Raising a lower bound a few operators at a time: 4 electrons in 6 orbitals of TiH₄

TiH₄, tetrahedral at the metal. Bond lengths in Å: Ti–H2, Ti–H3 1.73. We keep 4 electrons in 6 localized RHF/def2-SVP orbitals, and freeze the other 22. Filled in the mean field: 1 = σ(Ti–H2), 2 = σ(Ti–H3). Empty: 3 = dz²(Ti), 4 = dx²−y²(Ti), 5 = σ*(Ti–H2), 6 = σ*(Ti–H3).

Let a_p and b_p remove an up and a down electron from orbital p, and E_pq = a_p†a_q + b_p†b_q. Then H = Σ h_pq E_pq + ½ Σ (pq|rs) (E_pq E_rs − δ_qr E_ps) is defined by these rounded integrals, with h_pq = h_qp and (pq|rs) = (qp|rs) = (rs|pq). Any others are set to zero. That can drop small repulsion integrals, apart from their mean field, which we add to h. With that and the rounding, this H is only a model of the active space. Energies are in millihartree.
h11 = −1478, h22 = −1478, h33 = −1346, h44 = −1346, h55 = −1131, h66 = −1131, h12 = 1, h15 = −17, h16 = 44, h25 = 44, h26 = −17, h35 = 21, h36 = 21, h56 = 126
(11|11) = 534, (11|22) = 238, (11|33) = 359, (11|44) = 359, (11|55) = 411, (11|66) = 304, (22|22) = 534, (22|33) = 359, (22|44) = 359, (22|55) = 304, (22|66) = 411, (33|33) = 635, (33|44) = 580, (33|55) = 474, (33|66) = 474, (44|44) = 635, (44|55) = 474, (44|66) = 474, (55|55) = 462, (55|66) = 386, (66|66) = 462
(13|13) = 8, (14|14) = 8, (15|15) = 111, (16|16) = 8, (23|23) = 8, (24|24) = 8, (25|25) = 8, (26|26) = 111, (34|34) = 28, (35|35) = 14, (36|36) = 14, (45|45) = 14, (46|46) = 14, (56|56) = 21
(11|12) = −5, (11|15) = −85, (11|16) = −19, (11|25) = −15, (11|26) = 51, (11|36) = −11, (11|56) = −17, (22|12) = −5, (22|15) = 51, (22|16) = −15, (22|25) = −19, (22|26) = −85, (22|35) = −11, (22|56) = −17, (33|12) = −16, (33|15) = 106, (33|16) = −34, (33|25) = −34, (33|26) = 106, (33|56) = −67, (44|12) = −13, (44|15) = 106, (44|16) = −27, (44|25) = −27, (44|26) = 106, (44|56) = −56, (55|12) = −11, (55|15) = 26, (55|16) = −29, (55|23) = −5, (55|25) = −21, (55|26) = 74, (55|36) = −7, (55|56) = −42, (66|12) = −11, (66|13) = −5, (66|15) = 74, (66|16) = −21, (66|25) = −29, (66|26) = 26, (66|35) = −7, (66|56) = −42
(12|15) = −5, (12|26) = −5, (12|56) = 5, (13|35) = 7, (14|45) = 7, (15|16) = −5, (15|25) = −8, (15|26) = 25, (15|56) = −25, (16|25) = 5, (16|26) = −8, (16|56) = 10, (23|36) = 7, (24|46) = 7, (25|26) = −5, (25|56) = 10, (26|56) = −25, (45|46) = −6

E₀ is the lowest energy of this finite-basis H for 4 electrons with total spin 0. ⟨H⟩ is linear in the moments γ_pq = ⟨E_pq⟩ and Γ(pq|rs) = ⟨E_pq E_rs⟩ − δ_qr γ_ps, the spin-free one- and two-electron reduced density matrices (RDMs). As H is real, we can take the state to be real, with γ_pq = γ_qp and Γ(pq|rs) = Γ(rs|pq) = Γ(qp|sr). Minimizing ⟨H⟩ over all values of the moments that meet a chosen set of necessary conditions is a semidefinite program, and gives a lower bound (the variational 2-RDM method, or bootstrap).

Our operators are the excitations E_pq, the triplet excitations M_pq = √6 b_p†a_q, the singlet pairs S_pq = b_q a_p + b_p a_q, the triplet pairs T_pq = √6 a_q a_p, the hole pairs S† and T†, and c_p = √2 a_p and c†. The square roots only clear fractions. Averaging a state over all directions of its spin leaves γ and Γ unchanged, so we always do so, for trial states too. Then γ and Γ determine the averages of our operators' products. Normal ordering gives
⟨E_pq†E_rs⟩ = δ_pr γ_qs + Γ(qp|rs)
⟨M_pq†M_rs⟩ = 3δ_pr γ_qs − Γ(qp|rs) − 2Γ(qs|rp)
⟨S_pq†S_rs⟩ = Γ(pr|qs) + Γ(ps|qr)
⟨T_pq†T_rs⟩ = Γ(pr|qs) − Γ(ps|qr)
For holes, add 2δ_pq w_rs + 2δ_rs w_pq − δ_ps w_rq − δ_rq w_ps to each Γ(pq|rs), where w = δ − γ.

The N-representability conditions that we impose are:
- Sum rules, two for the number of electrons and one for the total spin: Σ γ_pp = 4, Σ_r Γ(pq|rr) = 3γ_pq and Σ_r Γ(pr|rq) = 0.
- Box bounds: 0 ≤ γ_pp ≤ 2, 0 ≤ Γ(pp|qq) ≤ 4, and any other γ is within ±1 and Γ within ±2.
- ⟨A†A⟩ ≥ 0 for each single operator A above.
- The square O†O has ⟨O†O⟩ ≥ 0 for every real combination O of the operators in a chosen basis, so that their moment matrix ⟨A†B⟩ is positive semidefinite. It has a block for each type of operator, and the constant 1 counts as type E. Complete blocks give the P (S, T), Q (S†, T†) and G (E, M) conditions.

This H is small enough to diagonalize, so we do that first. To make a trial state, we take the main kets of the exact lowest state, and optimize and round their amplitudes. This trial state, which we don't normalize, gives an upper bound. In its kets, pq creates the singlet pair a_p†b_q† + a_q†b_p†, and pp creates a_p†b_p†.
ψ = 500|11 22⟩ − 68|11 66⟩ − 68|22 55⟩ + 18|11 26⟩ + 18|15 22⟩ − 12|11 25⟩ − 12|16 22⟩ + 10|11 56⟩ − 10|12 55⟩ − 10|12 66⟩ + 10|22 56⟩ + 9|12 56⟩ + 9|55 66⟩ − 6|15 26⟩ − 4|11 33⟩ − 4|11 55⟩ − 4|22 33⟩ − 4|22 66⟩ − 3|11 44⟩ − 3|22 44⟩ + 2|16 55⟩ + 2|25 66⟩
Its energy is U ≈ −3925.689, and its correlation energy, counted from its first ket, is 34. The orbitals hold 1.95, 1.95, 0.00, 0.00, 0.05 and 0.05 electrons. By the gap we mean U minus the lower bound, and by a gain or loss a rise or fall of the lower bound. We also solve with complete blocks beforehand, and use that bound and E₀ to judge our progress and decide when to stop.

We start with the operators that come nearest to annihilating ψ, those whose ⟨A†A⟩ in ψ is under 0.2 times its average over all states with this number and spin:
Block E: all but the constant, E11, E22, E31, E32, E41, E42, E51, E52, E61 and E62
Block M: all but M31, M32, M41, M42, M51, M52, M61 and M62
Block S: all but S11, S12 and S22
Block S†: S11†, S12†, S13†, S14†, S15†, S16†, S22†, S23†, S24†, S25†, S26†
Block T: all but T12, T16 and T25
Block T†: all but T34†, T35†, T36†, T45†, T46† and T56†
Block c: all but c1 and c2
Block c†: c1†, c2†
The bound is then −4656.

At each step we look for single operators or small groups that would rule out the current minimizer, and shortlist them, mainly by cheap estimates that use ψ. We try each candidate by solving again, and keep the one that raises the bound most per operator. Those that we show or work through are picked afterwards: the winner, and a sample that favours large gains and violations. Choices are made before rounding, and ties or very near ties are broken arbitrarily. Gains, losses and computed bounds follow from the rounded gaps, so a very small gain or loss shows as zero. Moments, matrix entries, weights and other diagnostics are each rounded from unrounded values, so they can disagree in the last digits, or show as zero when small. Numbers are computed in floating point unless they are called proved. Proved bounds are rounded outwards, and the windows between them come from the printed numbers, as do percentages. By the minimizer we mean the optimal moments, taken near their analytic centre if they aren't unique.

In tables, O combines the new operators, and perhaps some already in the basis, so that its square has a negative average at the minimizer.

Steps 1 and 2, showing only what we keep:
step | gap | add | O | ⟨O†O⟩ | in ψ | gain
1 | 730 | E51 | E15 − E16 + E51 | −6.0 | 1.4 | 333
2 | 397 | S22 | S22 + S33 + S44 | −12 | 3.8 | 260

The dual solution is a certificate: it writes ⟨H⟩ as the bound plus nonnegative terms, such as weighted squares. A term's slack is its value in ψ, so the slacks add up to the gap and show where the bound, or ψ, falls short. In a tight certificate, an operator's square can therefore have a large weight only if the operator nearly annihilates ψ. A certificate's split into squares isn't unique, so squares that we quote in different places can come from different splits.

Step 3. The gap is 136.9. We try 24 candidates, and show 9.
(a) The minimizer has Γ(16|25) = −2 (−0.01 in ψ; coefficient 10 in ⟨H⟩, counting every term with this moment), Γ(16|16) = −2 (−0.02 in ψ; coefficient 8 in ⟨H⟩), γ11 = 1.88, γ55 = 0.10, γ66 = 0.12, Γ(16|52) = 0.01, Γ(16|61) = −0.10 and Γ(25|52) = −0.08. For O = E16 + E25 + E61,
⟨O†O⟩ = [γ66 + Γ(16|61)] + [γ55 + Γ(25|52)] + [γ11 + Γ(16|61)] + 2Γ(16|52) + 2Γ(16|16) + 2Γ(16|25) = 0.02 + 0.02 + 1.78 + 0.02 − 4.00 − 4.00 = −6.16, against 1.9 in ψ.
Adding E61 would constrain Γ(16|26), Γ(16|25) and Γ(16|16), whose box-bound terms have slack 31 + 20 + 16 = 67. It gains 64.6.
(b) The minimizer has Γ(11|66) = 0.17. For O = M16 − 0.7 M61,
⟨O†O⟩ = [3γ66 − 2Γ(11|66) − Γ(16|61)] + 0.49[3γ11 − 2Γ(11|66) − Γ(16|61)] + 4.2Γ(16|16) = 0.12 + 2.65 − 8.40 = −5.63, against 2.8 in ψ.
Adding M61 would constrain Γ(16|26), Γ(16|25) and Γ(16|16), whose box-bound terms have slack 31 + 20 + 16 = 67. It gains 66.3.
Gains from other candidates: E41 → 15.3; M51 → 24.1; S11 → 56.9; S12 → 55.5; S44† → 15.6; S66† → 52.2; T12 → 10.7.
We keep M61, which moves an electron from σ(Ti–H2) to σ*(Ti–H3) and flips its spin.

Step 4. The gap is 70.6. We try 25 candidates, and show 10.
Terms with most slack, taking at most one from each block: the square of E15 + 0.36 E51 + 0.27 E26 − 0.25 E65 + … with weight 154 has 16; 8.0(2 + Γ(14|14)) has 16; 8.0(2 + Γ(13|13)) has 16.
(a) The minimizer has Γ(11|11) = 1.77 (1.95 in ψ), Γ(15|15) = −0.56 (−0.26 in ψ; coefficient 111 in ⟨H⟩), γ11 = 1.872, γ55 = 0.11 and Γ(55|55) = 0.03. For O = S11† + 0.3 S55†,
⟨O†O⟩ = [4 − 4γ11 + 2Γ(11|11)] + 0.09[4 − 4γ55 + 2Γ(55|55)] + 1.2Γ(15|15) = 0.05 + 0.33 − 0.67 = −0.29, against 0.11 in ψ.
Adding S55† gains 11.6.
(b) The minimizer has Γ(14|14) = −2 (−0.01 in ψ; coefficient 8 in ⟨H⟩) and Γ(44|44) = 0.00. For O = S44 + 0.7 S11,
⟨O†O⟩ = 2Γ(44|44) + 0.98Γ(11|11) + 2.8Γ(14|14) = 0.00 + 1.73 − 5.60 = −3.87, against 1.9 in ψ.
Adding S11 would constrain Γ(14|14) and Γ(13|13), whose box-bound terms have slack 16 + 16 = 32. It gains 42.4.
(c) The minimizer has γ44 = 0.00 and Γ(14|41) = 0.00. For O = E14 + 0.6 E41,
⟨O†O⟩ = [γ44 + Γ(14|41)] + 0.36[γ11 + Γ(14|41)] + 1.2Γ(14|14) = 0.00 + 0.67 − 2.40 = −1.73, against 0.69 in ψ.
Adding E41 would constrain Γ(14|14), whose box-bound term has slack 16. It gains 15.3.
Gains from other candidates: M31 → 14.8; M41 → 15.3; M52 → 1.8; S12 → 5.1; S33† → 15.5; S33† and S44† → 31.2; S44† → 15.6.
We keep S11, which takes a singlet pair from σ(Ti–H2). To see why S55 and S11 go together, note that S55|22 55⟩ = S11|11 22⟩. These kets have amplitudes −68 and 500 in ψ, so they cancel in S55 + 0.14 S11. Its square averages to 0.0038 in ψ, against 0.075 for S55 alone. The new certificate has S11 in the square of S55 − 0.24 S16 + 0.22 S11 − 0.21 S56 + …, with weight 74, and its cross terms with S11 supply 66 of the coefficient 111 of Γ(15|15) in ⟨H⟩.

If a square averages to −v at the minimizer, forcing it up to zero should raise the bound by about kv²/2, where k is its stiffness. A new operator often gains more than that, since it allows other squares too. One extra solve gives the stiffness of every square: 1/k = gᵀ(∇²Φ)⁻¹g, where g is the gradient of that average with respect to the independent moments, and Φ = −μ Σ log det is the interior-point solver's barrier, summed over the blocks and scalar inequalities, at the central path's point with μ = gap/200. These estimates can be a poor guide, so we leave them out at steps where box bounds account for much of the gap, and out of a step's table, or its set of worked examples, if that has an estimate far above the gap.

Step 5. The gap is 28.23. We try 25 candidates, and show 10.
Slack in each block or other part of the certificate, leaving out any that rounds to zero: E 8.3, M 8.9, S 6.9, S† 4.0, T† 0.1.
Terms with most slack: the square of E15 + 0.69 E26 + 0.37 E51 + 0.29 E44 + … with weight 61 has 8; the square of S66 + 0.43 S55 + 0.24 S22 − 0.24 S56 + … with weight 88 has 5; the square of M25 − 0.55 M26 + 0.28 M15 + 0.2 M11 + … with weight 26 has 5.
(a) The minimizer has Γ(16|26) = 0.32 (0.04 in ψ; coefficient −16 in ⟨H⟩) and Γ(26|26) = −0.40 (−0.26 in ψ; coefficient 111 in ⟨H⟩). For A = M16, B = M26 and C = M62,
⟨A†A⟩ = 3γ66 − 2Γ(11|66) − Γ(16|61) = 0.08
⟨A†B⟩ = −2Γ(12|66) − Γ(16|62) = −0.05, ⟨B†B⟩ = 3γ66 − 2Γ(22|66) − Γ(26|62) = 0.26
⟨A†C⟩ = −3Γ(16|26) = −0.96, ⟨B†C⟩ = −3Γ(26|26) = 1.20, ⟨C†C⟩ = 3γ22 − 2Γ(22|66) − Γ(26|62) = 5.64
So O = A − 0.7B + 0.3C has ⟨O†O⟩ = −0.30, against 0.23 in ψ.
Adding M62 would give the enlarged matrix the lowest eigenvalue −0.32, whose eigenvector's square has stiffness 18, which suggests a gain of 0.92. It gains 3.69.
(b) The minimizer has Γ(15|26) = −0.39 (−0.08 in ψ; coefficient 50 in ⟨H⟩). For A = E15, B = E26, C = E51 and D = E62,
⟨A†A⟩ = γ55 + Γ(15|51) = 0.09
⟨A†B⟩ = Γ(15|62) = 0.07, ⟨B†B⟩ = γ66 + Γ(26|62) = 0.10
⟨A†C⟩ = Γ(15|15) = −0.37, ⟨B†C⟩ = Γ(15|26) = −0.39, ⟨C†C⟩ = γ11 + Γ(15|51) = 1.91
⟨A†D⟩ = Γ(15|26) = −0.39, ⟨B†D⟩ = Γ(26|26) = −0.40, ⟨C†D⟩ = Γ(15|62) = 0.07, ⟨D†D⟩ = γ22 + Γ(26|62) = 1.90
So O = A + B + 0.4C + 0.4D has ⟨O†O⟩ = −0.28, against 0.23 in ψ.
Adding E62 would give eigenvalue −0.18 and stiffness 260, so we expect 4.2. It gains 8.37.
Gains from other candidates: M51 → 3.51; M52 → 0.12; S12 → 5.60; S55† → 6.55; S55†, S56† and S66† → 15.86; S66† → 6.68; T12 → 0.13; T56† → 0.10.
We keep E62, which moves an electron from σ(Ti–H3) to σ*(Ti–H3). Note that E26|11 66⟩ = E62|11 22⟩. These kets have amplitudes −68 and 500 in ψ, so they cancel in E26 + 0.14 E62. Its square averages to 0.010 in ψ, against 0.046 for E26 alone. The new certificate has E62 in the square of E26 + 0.7 E15 − 0.59 E16 + 0.27 E62 + …, with weight 43, and its cross terms with E62 supply 16 of the coefficient 50 of Γ(15|26) in ⟨H⟩.

Step 6. The gap is 19.86. We try 27 candidates, and show 12.
Slack by part: E 4.2, M 6.9, S 4.7, S† 4.0, T† 0.1.
Terms with most slack: the square of E15 + 0.63 E26 − 0.37 E25 + 0.3 E44 + … with weight 58 has 3.4; the square of S55 + 0.94 S66 − 0.24 S56 + 0.24 S11 + … with weight 49 has 3.4.
(a) The minimizer has Γ(11|11) = 1.841 (1.95 in ψ), Γ(15|15) = −0.38 (−0.26 in ψ; coefficient 111 in ⟨H⟩), γ11 = 1.910, γ55 = 0.09 and Γ(55|55) = 0.08. For O = S11† + 0.2 S55†,
⟨O†O⟩ = [4 − 4γ11 + 2Γ(11|11)] + 0.04[4 − 4γ55 + 2Γ(55|55)] + 0.8Γ(15|15) = 0.042 + 0.152 − 0.304 = −0.110, against 0.020 in ψ.
Adding S55† would give eigenvalue −0.11 and stiffness 410, so we expect 2.5. It gains 6.06.
(b) The minimizer has Γ(16|25) = −0.51 (−0.01 in ψ; coefficient 10 in ⟨H⟩). For A = S12†, B = S56† and C = S66†,
⟨A†A⟩ = 2 − γ11 − γ22 + Γ(11|22) + Γ(12|21) = 0.14
⟨A†B⟩ = Γ(15|26) + Γ(16|25) = −0.63, ⟨B†B⟩ = 2 − γ55 − γ66 + Γ(55|66) + Γ(56|65) = 1.86
⟨A†C⟩ = 2Γ(16|26) = 0.24, ⟨B†C⟩ = −2γ56 + 2Γ(56|66) = 0.05, ⟨C†C⟩ = 4 − 4γ66 + 2Γ(66|66) = 3.82
So O = A + 0.3B − 0.1C has ⟨O†O⟩ = −0.083, against 0.15 in ψ.
Adding S56† and S66† would give eigenvalue −0.13 and stiffness 130, so we expect 1.1. They gain 7.27, and separately they gain 0.31 and 3.81.
(c) The minimizer has Γ(16|25) = −0.51 (−0.01 in ψ; coefficient 10 in ⟨H⟩), Γ(11|22) = 3.74, Γ(12|21) = −1.78, Γ(15|26) = −0.12, Γ(55|66) = 0.04 and Γ(56|65) = −0.01. For O = S56 + 0.3 S12,
⟨O†O⟩ = [Γ(55|66) + Γ(56|65)] + 0.09[Γ(11|22) + Γ(12|21)] + 0.6[Γ(15|26) + Γ(16|25)] = 0.030 + 0.176 − 0.378 = −0.172, against 0.12 in ψ.
Adding S12 would give eigenvalue −0.24 and stiffness 66, so we expect 1.9. It gains 4.89.
Gains from other candidates: the constant → 0.53; E52 → 2.65; M51 → 1.93; M51 and M62 → 5.03; M52 → 0.56; M62 → 1.29; S55†, S56† and S66† → 13.82; S56† → 0.31; S66† → 3.81.
We keep S55†, which puts a singlet pair into σ*(Ti–H2). Note that S11†|22 55⟩ = S55†|11 22⟩. These kets have amplitudes −68 and 500 in ψ, so they cancel in S11† + 0.14 S55†. Its square averages to 0.0042 in ψ, against 0.075 for S11† alone. The new certificate has S55† in the square of S11† − 0.49 S15† − 0.13 S12† + 0.13 S55† + …, with weight 119, and its cross terms with S55† supply 61 of the coefficient 111 of Γ(15|15) in ⟨H⟩.

Step 7. The gap is 13.80. We try 29 candidates, and show 9.
(a) The minimizer has Γ(16|25) = −0.34 (−0.01 in ψ; coefficient 10 in ⟨H⟩) and Γ(15|25) = 0.18 (0.04 in ψ; coefficient −16 in ⟨H⟩). For A = S56, B = S55, C = S12 and D = S11,
⟨A†A⟩ = Γ(55|66) + Γ(56|65) = 0.03
⟨A†B⟩ = 2Γ(55|56) = −0.03, ⟨B†B⟩ = 2Γ(55|55) = 0.09
⟨A†C⟩ = Γ(15|26) + Γ(16|25) = −0.47, ⟨B†C⟩ = 2Γ(15|25) = 0.35, ⟨C†C⟩ = Γ(11|22) + Γ(12|21) = 1.92
⟨A†D⟩ = 2Γ(15|16) = 0.15, ⟨B†D⟩ = 2Γ(15|15) = −0.58, ⟨C†D⟩ = 2Γ(11|12) = 0.04, ⟨D†D⟩ = 2Γ(11|11) = 3.78
So O = A − 0.8B + 0.4C − 0.2D has ⟨O†O⟩ = −0.26, against 0.22 in ψ.
Adding S12 would give eigenvalue −0.23 and stiffness 88, so we expect 2.3. It gains 5.80.
(b) The minimizer has Γ(22|22) = 1.880 (1.95 in ψ), Γ(26|26) = −0.339 (−0.26 in ψ; coefficient 111 in ⟨H⟩), γ22 = 1.925, γ66 = 0.08 and Γ(66|66) = 0.06. For O = S22† + 0.2 S66†,
⟨O†O⟩ = [4 − 4γ22 + 2Γ(22|22)] + 0.04[4 − 4γ66 + 2Γ(66|66)] + 0.8Γ(26|26) = 0.060 + 0.152 − 0.271 = −0.059, against 0.020 in ψ.
Adding S66† would give eigenvalue −0.085 and stiffness 480, so we expect 1.7. It gains 3.14.
Gains from other candidates: the constant → 2.10; E61 → 2.40; M51 → 2.77; M51 and M62 → 5.64; M52 → 0.16; S56† → 1.42; S56† and S66† → 7.76.
We keep S12, which takes a singlet pair from σ(Ti–H2) and σ(Ti–H3).

Step 8. The gap is 8.00. We try 26 candidates, and show 10.
Terms with most slack: the square of E26 + 0.67 E15 + 0.32 E44 + 0.26 E65 + … with weight 62 has 2.3; the square of S26† − 0.75 S22† − 0.12 S11† − 0.09 S25† + … with weight 82 has 1.8; the square of S66 − 0.52 S15 + 0.51 S55 + 0.46 S44 + … with weight 47 has 0.9.
(a) The minimizer has γ26 = 0.01 (0.05 in ψ; coefficient −34 in ⟨H⟩) and Γ(26|26) = −0.32 (−0.26 in ψ; coefficient 111 in ⟨H⟩). For A = M26, B = M22, C = M21 and D = M62,
⟨A†A⟩ = 3γ66 − 2Γ(22|66) − Γ(26|62) = 0.148
⟨A†B⟩ = 3γ26 − 3Γ(22|26) = −0.056, ⟨B†B⟩ = 3γ22 − 3Γ(22|22) = 0.12
⟨A†C⟩ = 3γ16 − Γ(12|26) − 2Γ(16|22) = 0.025, ⟨B†C⟩ = 3γ12 − 3Γ(12|22) = 0.04, ⟨C†C⟩ = 3γ11 − 2Γ(11|22) − Γ(12|21) = 0.09
⟨A†D⟩ = −3Γ(26|26) = 0.953, ⟨B†D⟩ = −3Γ(22|26) = −0.10, ⟨C†D⟩ = −3Γ(12|62) = 0.01, ⟨D†D⟩ = 3γ22 − 2Γ(22|66) − Γ(26|62) = 5.76
So O = A + 0.4B − 0.3C − 0.16D has ⟨O†O⟩ = −0.038, against 0.018 in ψ.
Adding M62 would give eigenvalue −0.046 and stiffness 540, so we expect 0.57. It gains 0.92.
(b) The minimizer has Γ(22|56) = −0.034 (−0.020 in ψ; coefficient −34 in ⟨H⟩) and Γ(26|62) = 0.008 (0.000 in ψ; coefficient 111 in ⟨H⟩). For A = T26 and B = T25,
⟨A†A⟩ = Γ(22|66) − Γ(26|62) = 0.0112
⟨A†B⟩ = Γ(22|56) − Γ(25|62) = −0.047, ⟨B†B⟩ = Γ(22|55) − Γ(25|52) = 0.139
So O = A + 0.3B has ⟨O†O⟩ = −0.0045, against 0.0051 in ψ.
Adding T25 would give eigenvalue −0.012 and stiffness 970, so we expect 0.07. It gains 0.09.
(c) The minimizer has Γ(22|22) = 1.895 (1.95 in ψ), Γ(26|26) = −0.318 (−0.26 in ψ; coefficient 111 in ⟨H⟩), γ22 = 1.935, γ66 = 0.06 and Γ(66|66) = 0.05. For O = S22† + 0.2 S66†,
⟨O†O⟩ = [4 − 4γ22 + 2Γ(22|22)] + 0.04[4 − 4γ66 + 2Γ(66|66)] + 0.8Γ(26|26) = 0.050 + 0.154 − 0.254 = −0.050, against 0.020 in ψ.
Adding S66† would give eigenvalue −0.065 and stiffness 960, so we expect 2.0. It gains 2.96.
Gains from other candidates: E11 and E22 → 3.69; M42 → 0.01; M51 → 0.09; M52 → 0.17; S33† → 0.21; S56† → 0.33; T12 and T16 → 0.27.
We keep S66†, which puts a singlet pair into σ*(Ti–H3). Note that S22†|11 66⟩ = S66†|11 22⟩. These kets have amplitudes −68 and 500 in ψ, so they cancel in S22† + 0.14 S66†. Its square averages to 0.0042 in ψ, against 0.075 for S22† alone. The new certificate has S66† in the square of S22† − 0.84 S26† + 0.14 S25† + 0.1 S66† + …, with weight 75, and its cross terms with S66† supply 29 of the coefficient 111 of Γ(26|26) in ⟨H⟩.

Step 9. The gap is 5.04. We try 26 candidates, and show 10.
Slack by part: E 2.4, M 0.9, S 1.1, S† 0.5, T† 0.1.
Terms with most slack: the square of E15 + 0.99 E26 + 0.48 E44 + 0.31 E33 + … with weight 47 has 1.8; the square of M55 − 0.99 M66 + 0.47 M56 − 0.46 M65 + … with weight 17 has 0.6.
(a) The minimizer has Γ(26|62) = 0.008 (0.000 in ψ; coefficient 111 in ⟨H⟩). For A = T26 and B = T25,
⟨A†A⟩ = Γ(22|66) − Γ(26|62) = 0.0016
⟨A†B⟩ = Γ(22|56) − Γ(25|62) = −0.033, ⟨B†B⟩ = Γ(22|55) − Γ(25|52) = 0.14
So O = A + 0.2B has ⟨O†O⟩ = −0.0060, against 0.0043 in ψ.
Adding T25 would give eigenvalue −0.0085 and stiffness 2300, so we expect 0.08. It gains 0.15.
(b) The minimizer has Γ(15|26) = −0.19 (−0.08 in ψ; coefficient 50 in ⟨H⟩) and Γ(15|22) = 0.21 (0.11 in ψ; coefficient 102 in ⟨H⟩). For A = E15, B = E51, C = E62 and D = E22,
⟨A†A⟩ = γ55 + Γ(15|51) = 0.0614
⟨A†B⟩ = Γ(15|15) = −0.279, ⟨B†B⟩ = γ11 + Γ(15|51) = 1.95
⟨A†C⟩ = Γ(15|26) = −0.193, ⟨B†C⟩ = Γ(15|62) = 0.06, ⟨C†C⟩ = γ22 + Γ(26|62) = 1.95
⟨A†D⟩ = Γ(15|22) = 0.206, ⟨B†D⟩ = Γ(15|22) = 0.21, ⟨C†D⟩ = Γ(22|26) = 0.11, ⟨D†D⟩ = γ22 + Γ(22|22) = 3.87
So O = A + 0.15B + 0.1C − 0.06D has ⟨O†O⟩ = −0.012, against 0.013 in ψ.
Adding E22 would give eigenvalue −0.032 and stiffness 2800, so we expect 1.4. It gains 2.10.
Gains from other candidates: the constant → 2.09; E11 → 2.09; M31 → 0.01; M51 → 0.06; M52 → 0.01; S33† → 0.18; S33†, S44† and S56† → 0.52; T16 → 0.13.
We keep E22, which counts the electrons in σ(Ti–H3).

Step 10. The gap is 2.943. We try 30 candidates, and show 7.
Slack by part: E 1.21, M 0.42, S 0.74, S† 0.41, T 0.04, T† 0.12.
(a) The minimizer has Γ(22|56) = −0.025 (−0.020 in ψ; coefficient −34 in ⟨H⟩) and Γ(26|62) = 0.0035 (0.0004 in ψ; coefficient 111 in ⟨H⟩). For A = T26 and B = T25,
⟨A†A⟩ = Γ(22|66) − Γ(26|62) = 0.0042
⟨A†B⟩ = Γ(22|56) − Γ(25|62) = −0.036, ⟨B†B⟩ = Γ(22|55) − Γ(25|52) = 0.12
So O = A + 0.3B has ⟨O†O⟩ = −0.0066, against 0.0051 in ψ.
Adding T25 would give eigenvalue −0.0087 and stiffness 2800, so we expect 0.11. It gains 0.156.
(b) The minimizer has γ66 = 0.049 (0.045 in ψ) and Γ(22|22) = 1.937 (1.947 in ψ). For A = E66, B = E22, C = E65 and D = 1,
⟨A†A⟩ = γ66 + Γ(66|66) = 0.0891
⟨A†B⟩ = Γ(22|66) = 0.0076, ⟨B†B⟩ = γ22 + Γ(22|22) = 3.8858
⟨A†C⟩ = γ56 + Γ(56|66) = −0.0322, ⟨B†C⟩ = Γ(22|56) = −0.0255, ⟨C†C⟩ = γ55 + Γ(56|65) = 0.047
⟨A†D⟩ = γ66 = 0.04926, ⟨B†D⟩ = γ22 = 1.94837, ⟨C†D⟩ = γ56 = −0.0225, ⟨D†D⟩ = 1
So O = A + 0.9B + 0.3C − 1.8D has ⟨O†O⟩ = −0.0043, against 0.0043 in ψ.
Adding the constant would give eigenvalue −0.0025 and stiffness 55000, so we expect 0.17. It gains 0.644.
Gains from other candidates: E11 → 0.644; M42 → 0.001; M51 and M62 → 0.061; S33† and S44† → 0.391; S33†, S44† and S56† → 0.524.
We keep the constant.

Step 11. The gap is 2.299. We try 28 candidates, and show 8.
Terms with most slack: the square of E26 + 0.86 E15 + 0.42 E44 + 0.35 E33 + … with weight 88 has 0.6; the square of M55 − 0.84 M66 + 0.47 M11 − 0.43 M22 + … with weight 22 has 0.28.
add | lowest eigenvector of the enlarged matrix | eigenvalue −v | eigenvector's square in ψ | k | kv²/2 | gain
E52 | 0.6 E15 + 0.5 E26 − 0.3 E25 − 0.03 E52 + … | −0.0018 | 0.0028 | 35000 | 0.057 | 0.384
E52, E61 | 0.6 E26 + 0.5 E15 − 0.4 E25 − 0.3 E16 + … | −0.0043 | 0.0022 | 17000 | 0.16 | 0.651
E61 | 0.6 E26 + 0.5 E15 − 0.4 E25 − 0.04 E61 + … | −0.0027 | 0.0033 | 25000 | 0.091 | 0.337
M51, M62 | 0.6 M26 + 0.6 M15 − 0.3 M55 + 0.2 M22 + … | −0.010 | 0.0025 | 380 | 0.019 | 0.214
M52 | 0.7 M55 − 0.6 M22 − 0.2 M26 + 0.04 M52 + … | −0.0064 | 0.0062 | 2600 | 0.053 | 0.113
S33† | 0.7 S22† + 0.6 S11† − 0.3 S26† + 0.03 S33† + … | −0.0025 | 0.0029 | 14000 | 0.044 | 0.122
S33†, S44† | 0.7 S22† + 0.6 S11† + 0.2 S12† − 0.2 S15† + … | −0.0046 | 0.0040 | 8700 | 0.092 | 0.227
T12, T16, T25 | 0.8 T15 − 0.5 T26 + 0.2 T16 − 0.2 T25 + … | −0.0065 | 0.0026 | 3900 | 0.082 | 0.153
We keep E52, which moves an electron from σ(Ti–H3) to σ*(Ti–H2).

Steps 12 and 13, showing only what we keep:
step | gap | add | O | ⟨O†O⟩ | in ψ | gain
12 | 1.915 | E61 | (no short one found with round coefficients and a sizeable violation) | – | – | 0.267
13 | 1.648 | M51, M62 | M15 + M26 − 0.2 M51 − 0.2 M62 | −0.055 | 0.046 | 0.456

With 14 operators added, the bound is −3926.881 and the gap is 1.192. We stop here, because little is left to gain in this way.

To judge what completing one block would gain, we can add up kv²/2 over the negative eigenvectors that it would have at the last minimizer:
block | lowest eigenvalue | Σ kv²/2 | gain
E | −0.00038 | 0.001 | 0.007
M | −0.0041 | 0.045 | 0.088
S† | −0.0057 | 0.11 | 0.190
T | −0.0036 | 0.033 | 0.056
T† | 0.0032 | 0 | 0.000
Completing every block, which gives all of P, Q and G, would leave a gap of 0.895. Adding the T1 and T2 conditions as well, ⟨O†O + OO†⟩ ≥ 0 for every cubic O, would leave 0.064.

The sum-of-squares certificate for the conditions that we chose, rounded to rational numbers and verified in exact arithmetic, proves E₀ ≥ −3926.881. These are some of its main squares:
weight | operator | slack
215 | E66 + 0.97 E22 + 0.53 E44 − 1.96 + … | 0.15
174 | E26 + 0.25 E44 + 0.2 E33 + 0.18 E15 + … | 0.12
144 | E15 + 0.23 E44 + 0.18 E33 + 0.14 E51 + … | 0.12
56 | M26 + 0.42 M22 − 0.12 M62 + 0.09 M33 + … | 0.07
41 | S11† − 0.5 S15† + 0.12 S55† + 0.09 S12† + … | 0.08
39 | M15 + 0.38 M11 + 0.2 M22 + 0.15 M33 + … | 0.05
The sum E22 + E66 counts the electrons in σ(Ti–H3) and σ*(Ti–H3) together, and that number fluctuates much less than its parts: its variance is 0.0062 in ψ, against 0.081 for E66 alone.

With the trial state, we have proved −3926.881 ≤ E₀ ≤ −3925.688, a window of 1.193, or 3.5% of ψ's correlation energy. Our earlier diagonalization gave E₀ ≈ −3925.750, so the lower bound is off by 1.131 and the upper by 0.062.